Covering a molecule with small reduced density matrices: 7 electrons in 6 orbitals of Ni(CN)H⁺

Ni(CN)H⁺, linear at the metal. It lies along z. Bond lengths in Å: C–N 1.17. We keep 7 electrons in 6 atom-centred combinations of ROHF/def2-SVP orbitals of the doublet, and freeze the other 34. They are 1 = sp(N), 2 = dyz(Ni), 3 = px(C), 4 = px(N), 5 = py(C), 6 = py(N).

H = Σ h_pq E_pq + ½ Σ (pq|rs)(E_pq E_rs − δ_qr E_ps), where E_pq = a_p†a_q + b_p†b_q, and a and b annihilate up and down electrons. Our bounds are for this finite model, defined by these rounded integrals, with h_pq = h_qp, (pq|rs) = (qp|rs) = (rs|pq) and all others zero. All energies are in millihartree.
h11 = −3513, h22 = −2894, h33 = −2742, h44 = −3397, h55 = −2744, h66 = −3401, h25 = −24, h26 = 2, h34 = −152, h56 = −157
(11|11) = 785, (11|22) = 159, (11|33) = 322, (11|44) = 673, (11|55) = 323, (11|66) = 674, (22|22) = 1019, (22|33) = 280, (22|44) = 177, (22|55) = 279, (22|66) = 176, (33|33) = 636, (33|44) = 382, (33|55) = 573, (33|66) = 373, (44|44) = 759, (44|55) = 373, (44|66) = 683, (55|55) = 643, (55|66) = 384, (66|66) = 763
(13|13) = 4, (14|14) = 93, (15|15) = 4, (16|16) = 92, (25|25) = 2, (34|34) = 7, (35|35) = 33, (36|36) = 1, (45|45) = 1, (46|46) = 39, (56|56) = 7
(11|25) = −1, (11|26) = 2, (11|34) = −18, (11|56) = −18, (22|25) = −21, (22|26) = 5, (22|34) = −9, (22|56) = −7, (33|25) = 1, (33|26) = −2, (33|34) = −3, (33|56) = −2, (44|25) = −1, (44|26) = 1, (44|34) = −7, (44|56) = −6, (55|25) = 2, (55|26) = −2, (55|34) = −3, (55|56) = −2, (66|25) = −1, (66|26) = 1, (66|34) = −6, (66|56) = −6
(12|16) = 1, (13|14) = −12, (15|16) = −12, (25|56) = −1, (34|56) = 5, (35|46) = 5, (36|45) = 1

We want to raise a lower bound on the energy E of the lowest doublet by treating small clusters of orbitals exactly. Which clusters should they be, and how much does it matter that they agree where they overlap? The variational 2-RDM (two-electron reduced density matrix) lower bound, or bootstrap, is a semidefinite program. Its unknowns are the one- and two-body moments (expectation values), and it minimizes ⟨H⟩ under conditions that the true state meets. The moments that it finds, the minimizer, need not be those of any state. They can be taken real, and averaged over spin rotations and the changes of orbitals' signs that leave H unchanged. For an open shell, averaging over rotations makes the program smaller but the bound weaker. We start with the sum rules ⟨N⟩ = 7, ⟨E_pq N⟩ = 7⟨E_pq⟩ and ⟨S²⟩ = ¾, and with ⟨O†O⟩ ≥ 0 for every O that removes two electrons (the P condition), adds two (Q) or moves one (G). At each step we try several further conditions, and keep the cheapest that gains at least two thirds as much as the best.

For orbital 1, say, n1 = E11, m1 = 2 − n1, q1 = n1 − 1, S1 is its spin, and z1 and s1 project on zero and single occupation. A configuration lists the number of electrons in each orbital. The upper bound comes from a truncated configuration-interaction (CI) trial state, here CI in the configurations 221101, 221110, 220210, 222001, 220201, 222010, 211111, 021112, 020212, 210211, 211120 and 212011, at −14525.519. Its main configurations, with their weights rounded down, are 221101 39.1%, 221110 23.0%, 220210 14.6%, 222001 10.0%, 220201 9.0%, 222010 2.2%. We build several such states with the help of full CI, which is affordable here, and pick one with a small error. Full CI also guides the search, by showing how much is left to gain. Numbers are computed in floating point unless they are called proved. Proved bounds are rounded outwards. Unproved energies and gains can be off by 1 in their last digit, as we round them so that they add up. Working uses the printed numbers, an expectation value given without working uses the unrounded moments, and a 0 may be a small number rounded.

Step 1. P, Q and G give −14550.707, which leaves a gap of 25.188. We show a few of the moments, rounded, in units of 10⁻³. We mostly pick ones that differ a lot from the trial state's, or that a test below depends on.
moment | meaning | trial state | minimizer
q3 | excess electrons in px(C) | −116 | −295
q4 | excess electrons in px(N) | 116 | −99
z1 | sp(N) empty | 6 | 29
S1·S6 | spin correlation of sp(N) and py(N) | 0 | 7
S3·S4 | spin correlation of px(C) and px(N) | −474 | −297
S5·S6 | spin correlation of py(C) and py(N) | 0 | −224
E65 | an electron from py(C) to py(N) | 465 | 660
Against the trial state, the minimizer changes the terms of H that move no electrons by −4.77. Among the others, it saves most on moving an electron from py(C) to py(N) (−79.24).

Erdahl's T1 condition is ⟨O†O + OO†⟩ ≥ 0 for any sum O of products of three annihilators. The three-body terms cancel. T2 is like T1, but for products of a creator followed by two annihilators. The negative eigenvalues of the whole T1 matrix, over spin orbitals, add up to −337 in those units, with most weight on products of the orbitals 134 (17%), 156 (12%), 136 (10%) and 145 (10%). Those of T2 add up to −734, led by 3†34 (4%), 4†34 (4%), 5†56 (3%) and 1†16 (3%).

To find the numbered tests, we scan thousands of simple inequalities at the minimizer, and pick a few that it breaks, favouring short ones with a large estimated gain.

(1) The spin of py(N) can couple to sp(N) only while that holds one electron, and S1·S6 is −¾ in a singlet and ¼ in a triplet. So S1·S6 ≤ ¼ s1.
⟨¼ s1 − S1·S6⟩ = ¼(3) − 7 = −6.25, which is impossible. The trial state gives 0.

(2) An odd number of electrons in sp(N) and dyz(Ni) leaves a net spin. With Y = m1 + m2 − 2 q3 − 2 q4 − 1 and T = S1 − S2, Y + 2Tz is odd, so its square is at least 1, and averaging over rotations gives 3Y² + 4T² ≥ 3.
⟨Y²⟩ = ⟨9 − m1 − m2 + 4 q3 + 4 q4 + 2 z1 + 2 z2 − 4 s3 − 4 s4 + 2 m1m2 − 4 m1q3 − 4 m1q4 − 4 m2q3 − 4 m2q4 + 8 q3q4⟩ = 9000 − 61 − 13 + 4(−295) + 4(−99) + 2(29) + 2(0) − 4(564) − 4(625) + 2(0) − 4(−2) − 4(36) − 4(−2) − 4(−2) + 8(−211) = 844
⟨T²⟩ = ⟨¾ s1 + ¾ s2 − 2 S1·S2⟩ = ¾(3) + ¾(13) − 2(0) = 12
⟨3Y² + 4T² − 3⟩ = 3(844) + 4(12) − 3000 = −420, which is impossible. The trial state gives 0.

We can ask that a few orbitals have a positive reduced density matrix, with only the electron numbers and spins that the other orbitals can complete. Its higher moments are new unknowns, shared with any other condition on those orbitals.
A condition's cost is its number of Lagrange multipliers: one for an equation or inequality, and r(r + 1)/2 for each spin block with r rows, which makes 2034 for P, Q and G. Its least eigenvalue is that of its matrix at the current minimizer, in the moments' units, with a row for each distinct product of operators. Its gain is the rise in the bound when we add it and solve again. A density matrix has a row for each allowed state. Higher moments are chosen to make the least eigenvalue as large as possible, even where kept conditions share them.
We rank the small sets of orbitals by an estimate of their gain, and try the leading ones and a few others. Once we have kept two sets of four orbitals, we rank only sets of three, and try a set of four only if a test points to it or it was a runner-up in the last step.
condition | cost | least eigenvalue | gain
density matrix of {1,6} | 15 | −2.9 | 0.565
density matrix of {2,3,4} | 104 | −0.57 | 1.141
density matrix of {2,4,5} | 104 | 0 | 0.000
density matrix of {3,4,5} | 104 | −0.94 | 3.657
density matrix of {3,4,6} | 104 | −0.94 | 2.384
density matrix of {1,2,3,4} | 846 | −0.35 | 4.882
density matrix of {1,4,5,6} | 846 | −0.49 | 7.604
density matrix of {3,4,5,6} | 846 | −0.71 | 16.411
We keep the density matrix of {3,4,5,6}, and the gap falls to 8.777.

T2′ extends T2 by letting each of its two squares add its own single annihilators, on any of the same orbitals, to O. Braces limit O to some orbitals. Doublet or quartet limits O to that spin. An independent density matrix keeps its higher moments to itself, which matters only if it has two or more orbitals in common with another. Three-positivity is ⟨O†O⟩ ≥ 0 for every O with terms of degree one and three, with the three-body moments as new unknowns.
How much of that density matrix was needed? Each of these follows from it, and is tried in its place.
condition | cost | least eigenvalue | gain | part of its gain
T1 on {3,4,5,6} | 220 | −13 | 2.088 | 13%
quartet T2 on {3,4,5,6} | 300 | −8.2 | 2.130 | 13%
density matrices of {3,4,5}, {3,4,6}, {3,5,6} and {4,5,6} | 416 | −1.2 | 8.996 | 55%
independent density matrices of {3,4,5}, {3,4,6}, {3,5,6} and {4,5,6} | 416 | – | 6.733 | 41%
T2′ on {3,4,5,6} | 2928 | −15 | 9.352 | 57%
T1 on {3,4,5,6} plus T2′ on {3,4,5,6} | 3148 | – | 10.619 | 65%
three-positivity on {3,4,5,6} | 5732 | −12 | 14.205 | 87%

Step 2. The unit is now 10⁻⁴.
moment | meaning | trial state | minimizer
q4 | excess electrons in px(N) | 1157 | 334
z1 | sp(N) empty | 58 | 140
q5q6 | excess electrons in py(C) times excess electrons in py(N) | −9 | −645
S5·S6 | spin correlation of py(C) and py(N) | 0 | −910
E65 | an electron from py(C) to py(N) | 4650 | 5439

(3) An odd number of electrons in sp(N), dyz(Ni), py(C) and py(N) leaves a net spin. With Y = m1 + m2 − q5 − q6 − 1 and T = S1 − S2 − S5 − S6, Y + 2Tz is odd, so 3Y² + 4T² ≥ 3.
⟨Y²⟩ = ⟨3 − m1 − m2 + 2 q5 + 2 q6 + 2 z1 + 2 z2 − s5 − s6 + 2 m1m2 − 2 m1q5 − 2 m1q6 − 2 m2q5 − 2 m2q6 + 2 q5q6⟩ = 30000 − 354 − 241 + 2(−4951) + 2(−3033) + 2(140) + 2(0) − 4603 − 5968 + 2(11) − 2(−123) − 2(267) − 2(85) − 2(−57) + 2(−645) = 1534
⟨T²⟩ = ⟨¾ s1 + ¾ s2 + ¾ s5 + ¾ s6 − 2 S1·S2 − 2 S1·S5 − 2 S1·S6 + 2 S2·S5 + 2 S2·S6 + 2 S5·S6⟩ = ¾(74) + ¾(240) + ¾(4603) + ¾(5968) − 2(2) − 2(−8) − 2(13) + 2(−109) + 2(12) + 2(−910) ≈ 6136
⟨3Y² + 4T² − 3⟩ = 3(1534) + 4(6136) − 30000 = −854, which is impossible. The trial state gives 0.5.

(4) The spin of px(N) can couple to sp(N) only while that holds one electron. So S1·S4 ≤ ¼ s1.
⟨¼ s1 − S1·S4⟩ = ¼(74) − 37 = −18.5, which is impossible. The trial state gives 0.

condition | cost | least eigenvalue | gain if independent | gain
density matrix of {1,4} | 15 | −9.2 | – | 0.088
density matrix of {1,3,4} | 104 | −3.0 | 0.735 | 0.794
density matrix of {1,4,5} | 104 | −2.3 | 0.088 | 0.088
density matrix of {1,4,6} | 104 | −2.3 | 0.186 | 0.310
density matrix of {2,4,6} | 104 | 0 | 0.000 | 0.000
density matrix of {1,2,5,6} | 846 | −0.99 | 1.032 | 1.343
density matrix of {1,3,4,6} | 846 | −1.1 | 1.820 | 2.966
density matrix of {1,4,5,6} | 846 | −0.67 | 1.641 | 3.039
density matrix of {2,3,5,6} | 846 | −1.1 | 1.299 | 3.034
We keep the density matrix of {1,4,5,6}, and the gap falls to 5.738.

Step 3.
moment | meaning | trial state | minimizer
q3 | excess electrons in px(C) | −1157 | −1951
q4 | excess electrons in px(N) | 1157 | 152
S5·S6 | spin correlation of py(C) and py(N) | 0 | −981
E65 | an electron from py(C) to py(N) | 4650 | 5562
E41² | a pair from sp(N) to px(N) | 0 | −523

The negative eigenvalues of T1 add up to −81, led by 156 (40%), 134 (28%), 136 (12%) and 145 (12%). Those of T2 add up to −26, led by 2†25 (13%), 2†26 (13%), 2†24 (9%) and 2†11 (9%).

(5) An odd number of electrons in sp(N), px(C) and px(N) leaves a net spin. With Y = m1 − q3 − q4 − 1 and T = S1 − S3 − S4, Y + 2Tz is odd, so 3Y² + 4T² ≥ 3.
⟨Y²⟩ = ⟨3 − m1 + 2 q3 + 2 q4 + 2 z1 − s3 − s4 − 2 m1q3 − 2 m1q4 + 2 q3q4⟩ = 30000 − 261 + 2(−1951) + 2(152) + 2(99) − 5930 − 6203 − 2(−26) − 2(161) + 2(−2968) = 8000
⟨T²⟩ = ⟨¾ s1 + ¾ s3 + ¾ s4 − 2 S1·S3 − 2 S1·S4 + 2 S3·S4⟩ = ¾(62) + ¾(5930) + ¾(6203) − 2(5) − 2(6) + 2(−3828) ≈ 1468
⟨3Y² + 4T² − 3⟩ = 3(8000) + 4(1468) − 30000 = −128, which is impossible. The trial state gives 113.

condition | cost | least eigenvalue | gain if independent | gain
density matrix of {1,2,3} | 104 | 0 | – | 0.000
density matrix of {1,2,4} | 104 | 0 | 0.000 | 0.000
density matrix of {1,3,4} | 104 | −0.64 | 0.128 | 0.218
density matrix of {1,3,6} | 104 | 0.82 | 0.000 | 0.000
density matrix of {2,5,6} | 104 | −0.17 | 0.044 | 0.160
density matrix of {1,3,4,6} | 846 | −0.34 | 0.540 | 1.135
density matrix of {2,3,5,6} | 846 | −0.44 | 0.222 | 1.079
We keep the density matrix of {1,3,4,6}, and the gap falls to 4.603.

Step 4.
moment | meaning | trial state | minimizer
q4 | excess electrons in px(N) | 1157 | 765
S3·S4 | spin correlation of px(C) and px(N) | −4738 | −4361
S5·S6 | spin correlation of py(C) and py(N) | 0 | −373
E52 | an electron from dyz(Ni) to py(C) | 1222 | 1599
E65 | an electron from py(C) to py(N) | 4650 | 5017
Against the trial state, the minimizer changes the terms of H that move no electrons by +6.56. Among the others, it saves most on moving an electron from py(C) to py(N) (−14.85).

condition | cost | least eigenvalue | gain if independent | gain
density matrix of {1,2,3} | 104 | 0 | 0.000 | 0.000
density matrix of {1,2,4} | 104 | 0 | 0.000 | 0.000
density matrix of {1,2,5} | 104 | 0 | 0.000 | 0.000
density matrix of {2,5,6} | 104 | −0.05 | 0.021 | 0.073
density matrix of {2,3,5,6} | 846 | −0.14 | 0.082 | 0.309
We keep the density matrix of {2,3,5,6}, and the gap falls to 4.294.

These four additions cost 3384. Leaving out each addition in turn would lose 2.337, 0.261, 0.365 and 0.309. For comparison, P, Q and G would leave 12.347 with the density matrices of all triples at a cost of 2080, or 13.039 with all of T1 at a cost of 2695, or 6.339 with all of T2′ at a cost of 30201.

For the member of the multiplet with Sz = S, which S₊ annihilates, instead of the average over rotations, P, Q and G alone would cost 5772 and leave an energy gap of 11.131.

For the conditions that we kept, the Lagrange multipliers write H as a constant plus terms with nonnegative expectation values (a sum-of-squares certificate, too long to print). Rounding them and the trial state, checking in exact arithmetic and rounding the result outwards proves −14529.814 ≤ E ≤ −14525.518.
Evaluating the certificate in the trial state shows where the remaining gap is, rounded so as to add up: 0.008 in Q, 0.026 in G, 0.402 in the density matrix of {3,4,5,6}, 1.073 in the density matrix of {1,4,5,6}, 1.609 in the density matrix of {1,3,4,6} and 1.176 in the density matrix of {2,3,5,6}. The other condition has under 0.001. Full CI gives −14529.806, so 4.287 of the gap is the trial state's own error.